Bounds on the spin states of a tetrahedron of two-orbital ions with four electrons

The cluster has eight orbitals and four electrons, with model parameters in eV:
- ions A, B, C and D: orbitals a and b at ε = 0; U = 2, J = 0.3
Each atom has Σ εᵢnᵢ + U Σ nᵢ↑nᵢ↓, plus Kanamori's (U − 5J/2)nᵢnⱼ − 2J Sᵢ·Sⱼ + J(c†ᵢ↑c†ᵢ↓cⱼ↓cⱼ↑ + h.c.) for each pair of its orbitals. The hopping −t Σσ (c†ᵢσ cⱼσ + h.c.) has t = 0.6 for A(a)–B(a), B(a)–C(a), C(a)–D(a), A(a)–D(a), A(a)–C(a) and B(a)–D(a).

E(S) is this finite model's lowest energy with total spin S. Which spin is lowest, and how much of the Hilbert space does a proof need?

Bounds are rounded outwards (lower ones down, upper ones up, after a tiny safety margin that can shift even round values). Differences and percentages come from the printed numbers.

Write n(s) for an atom with n electrons and spin s. The atomic multiplets used below are
- A, B, C and D: 0(0) at 0; 1(1/2) at 0; 2(1) at 1.1; 2(0) at 1.7 and 2.3; 3(1/2) at 4.5

Sort the states of spin S into classes by the multiplet on each atom, merging classes that differ by a symmetry of the bond pattern. If a state's parts have lengths xₖ, then ⟨H⟩ ≥ Σ fₖxₖ² − 2Σ τₖₗxₖxₗ, where fₖ is class k's atomic energy and τₖₗ, for l < k, is the norm of the hopping between two classes. So this comparison matrix's lowest eigenvalue bounds E(S) from below. H also conserves the parity of the electron count in each of {A(a), B(a), C(a), D(a)}, A(b), B(b), C(b) and D(b), so each parity sector can have its own matrix, and E(S) is at least the least of their bounds. Numerically a lowest state lies in (even, even, even, odd, odd) for S = 0, (even, odd, even, even, odd) for S = 1 and (odd, odd, odd, even, odd) for S = 2. There the matrix has seven classes for S = 0, seven classes for S = 1 and two classes for S = 2. Hopping within a class lowers f by the amount shown.

class | A B C D | f | τ to earlier rows, S = 0 | τ to earlier rows, S = 1 | τ to earlier rows, S = 2 | x² at the bound, S = 0 | true weight
1 | 1(1/2) 1(1/2) 1(1/2) 1(1/2) | 0 | – | – | – | 0.296 | 0.316
2 | 2(1) 1(1/2) 1(1/2) 0(0) | 1.1 | 1.04 to 1, 0.900 within | 1.04 to 1, 1.20 within | 1.04 to 1, 1.20 within | 0.364 | 0.393
3 | 2(0) 1(1/2) 1(1/2) 0(0) | 1.7 | 1.04 to 1, 0.900 to 2, 0.900 within | 1.04 to 1, 0.768 to 2, 1.07 within | no such state | 0.206 | 0.160
4 | 2(1) 2(1) 0(0) 0(0) | 2.2 | 1.20 to 2 | 1.20 to 2 | no such state | 0.038 | 0.043
5 | 2(0) 1(1/2) 1(1/2) 0(0) | 2.3 | 0.849 to 1, 0.735 to 2, 0.424 to 3 | 0.849 to 1, 0.735 to 2, 0.424 to 3 | no such state | 0.055 | 0.055
6 | 2(1) 2(0) 0(0) 0(0) | 2.8 | no such state | 0.849 to 2, 0.849 to 3 | no such state | – | –
7 | 2(0) 2(0) 0(0) 0(0) | 3.4 | 1.20 to 3 | no such state | no such state | 0.012 | 0.007
8 | 3(1/2) 1(1/2) 0(0) 0(0) | 4.5 | 1.04 to 2, 0.600 to 3, 1.04 to 4, 0.600 to 7 | 1.04 to 2, 0.600 to 3, 0.849 to 4, 0.849 to 6 | no such state | 0.029 | 0.026

With their entries unrounded, the matrices' lowest eigenvalues are at least −2.3835, −2.5875 and −1.0905. Next, keep all states below a cut in f. Alone they give an upper bound. Keeping their coupling to the rest, whose own block is replaced by floors from its comparison matrix, gives a lower bound. For S = 0 the cuts keep 32, 230 and 332 of 336 states. The last row is a verified diagonalization, and the others took 0.8 s in all.

method | E(0) | E(1) | E(2)
classes by charge alone | ≥ −3.4015 | ≥ −2.9253 | ≥ −1.4712
classes by multiplet | ≥ −3.7558 | ≥ −3.3948 | ≥ −1.4712
classes by multiplet and parity | ≥ −2.8675 | ≥ −2.8215 | ≥ −1.4712
cut at 1 eV | [−2.868, 0.001] | [−2.822, 0.001] | [−1.472, 0.001]
cut at 3 eV | [−2.314, −2.046] | [−2.234, −2.066] | [−1.0905, −1.0904]
cut at 6 eV | [−2.2342, −2.2341] | [−2.2332, −2.2331] | [−1.0905, −1.0904]
all states | [−2.23416, −2.23415] | [−2.23316, −2.23315] | [−1.09044, −1.09043]

For S = 0 the multiplet bound in the sector shown misses the last row's upper end by 0.14935 eV, or 6.7% of |E(0)|, which measures the gain from hopping. Making the true state's couplings between classes all negative changes nothing, so the slack comes from its parts not attaining the norms and floors. Finer classes needn't help: for S = 0 and 1, splitting the charge classes by multiplet lowers the bound. The ground state is a singlet, and the triplet is 0.99 to 1.01 meV higher. Given its upper bound, the rows down to the cut at 3 eV already exclude the other spins shown.

With every hopping scaled, the bound by multiplet and parity and a numerical eigenvector give these brackets.

factor | E(0) | E(1) | E(2) | width/|E(0)|
0.25 | [−0.180, −0.163] | [−0.186, −0.163] | [−0.105, −0.076] | 10%
0.5 | [−0.814, −0.697] | [−0.855, −0.698] | [−0.446, −0.326] | 17%
1.5 | [−5.214, −3.927] | [−4.987, −3.925] | [−2.614, −1.947] | 33%
2 | [−7.643, −5.667] | [−7.208, −5.666] | [−3.785, −2.827] | 35%